11 to 44 fermions held together by gravity in two dimensions

N identical fermions move in the two-dimensional continuum at zero total momentum, with H = Σpᵢ²/2m + Σv(rᵢⱼ) over all pairs and v(r) = −1/r. Units are ħ = m = 1. They have three spin states. Bound the bottom E of the spectrum when these hold 4 + 4 + 3, 8 + 8 + 7 or 15 + 15 + 14 particles.

Bounds are rounded outwards (lower ones down, upper ones up), with each boson energy in the summary rounded up. Gaps come from the printed numbers.

Pairs. At zero total momentum H is the sum over pairs of ap² + v with a = 2/N (Hall–Post), so an even pair is above that operator's lowest even level, and an odd pair above its lowest odd one (0 if there is none). Even pairs outnumber odd ones by at most Σ(column − row) over the Young diagram whose columns are the spin populations.
Stars. H is also half the sum, over each choice of a central particle, of the others moving independently around it in ap² + v with a = 1/(N − 1) (Lévy-Leblond). They must fill its levels by Pauli's rule. Let Fₙ be the sum of the lowest n states; labels such as 1p count the levels within a partial wave. A spin state with n particles then contributes [(N − n)Fₙ + nFₙ₋₁]/2.
Upper bounds come from determinants of oscillator orbitals, the lowest being exp(−r²/2s), filled in the order x, y, xx, xy, …. With Q quanta, their internal kinetic energy is (Q + (N − 1))/2s, and their potential energy is a sum of Talmi integrals Iₖ, the means of v in the densities r²ᵏ exp(−r²/2s). As v is concave in r², any tangent α + λr² lies above it, and that solvable problem bounds E from the same side (envelope theory).

N = 4 + 4 + 3. At a = 2/11 the even and odd levels are −11/2 and −11/18. The diagram gives −5, so at least 30 of the 55 pairs are odd, and E ≥ 25 × (−11/2) + 30 × (−11/18) ≥ −155.9. At a = 1/10 the lowest states are at or above −10 (1s) and −10/9 (2s, 1p ×2), so E ≥ 7 F₄ + 8 F₃ + 1.5 F₂ = 7 × (−40/3) + 8 × (−110/9) + 1.5 × (−100/9) ≥ −207.8. The determinant has Q = 10 and ⟨H⟩ = 10/s + (1257/64)I₀ + (403/16)I₁ + (75/32)I₂ + (99/16)I₃ + (105/64)I₄. At s = 0.202, I₀, I₁, … ≈ −2.789, −1.394, −1.046, −0.8714, −0.7625, so ⟨H⟩ ≈ 49.50 − 98.98 and E ≤ −49.4. The tangent at r = 1.45 has α ≈ −1.0345 and λ ≈ 0.16401, so E ≤ 55α + 20√(22λ) ≤ −18.9.

N = 8 + 8 + 7. At a = 2/23 the even and odd levels are −23/2 and −23/18. The diagram gives −55, so at least 154 of the 253 pairs are odd, and E ≥ 99 × (−23/2) + 154 × (−23/18) ≥ −1336. At a = 1/22 the lowest states are at or above −22 (1s), −22/9 (2s, 1p ×2) and −22/25 (3s, 2p ×2, 1d ×2), so E ≥ 15 F₈ + 16 F₇ + 3.5 F₆ = 15 × (−2464/75) + 16 × (−2398/75) + 3.5 × (−2332/75) ≥ −1114. The determinant has Q = 39 and ⟨H⟩ ≈ 30.5/s − 172.7/√s. At s = 0.125, ⟨H⟩ ≈ 244.0 − 488.5 and E ≤ −244. The tangent at r = 1.34 has α ≈ −1.119 and λ ≈ 0.2078, so E ≤ 253α + 61√(46λ) ≤ −94.

N = 15 + 15 + 14. At a = 1/22 the even and odd levels are −22 and −22/9. The diagram gives −258, so at least 602 of the 946 pairs are odd, and E ≥ 344 × (−22) + 602 × (−22/9) ≥ −9040. At a = 1/43 the lowest states are at or above −43 (1s), −43/9 (2s, 1p ×2), −43/25 (3s, 2p ×2, 1d ×2) and −43/49 (4s, 3p ×2, 2d ×2, 1f ×2), so E ≥ 29 F₁₅ + 30 F₁₄ + 7 F₁₃ = 29 × (−52331/735) + 30 × (−51686/735) + 7 × (−51041/735) ≥ −4661. The determinant has Q = 116 and ⟨H⟩ ≈ 79.5/s − 558.7/√s. At s = 0.081, ⟨H⟩ ≈ 981.5 − 1963.1 and E ≤ −981. The tangent at r = 1.24 has α ≈ −1.210 and λ ≈ 0.2622, so E ≤ 946α + 159√(88λ) ≤ −380.

Summary. The first bound puts every pair in the even level. The gap is between the best lower bound and the upper one, relative to the size of the lower bound.
N | no Pauli rule | parity | stars | upper bound | gap
4 + 4 + 3 | −302.5 | −155.9 | −207.8 | −49.4 | 68% (parity)
8 + 8 + 7 | −2910 | −1336 | −1114 | −244 | 78% (stars)
15 + 15 + 14 | −20812 | −9040 | −4661 | −981 | 79% (stars)
Subtracting the energy of a Gaussian state of as many bosons proves that antisymmetry costs at least −155.9 + 237.5 = 81.6 for N = 11, −1114 + 2285 = 1171 for N = 23 and −4661 + 16345 = 11684 for N = 44.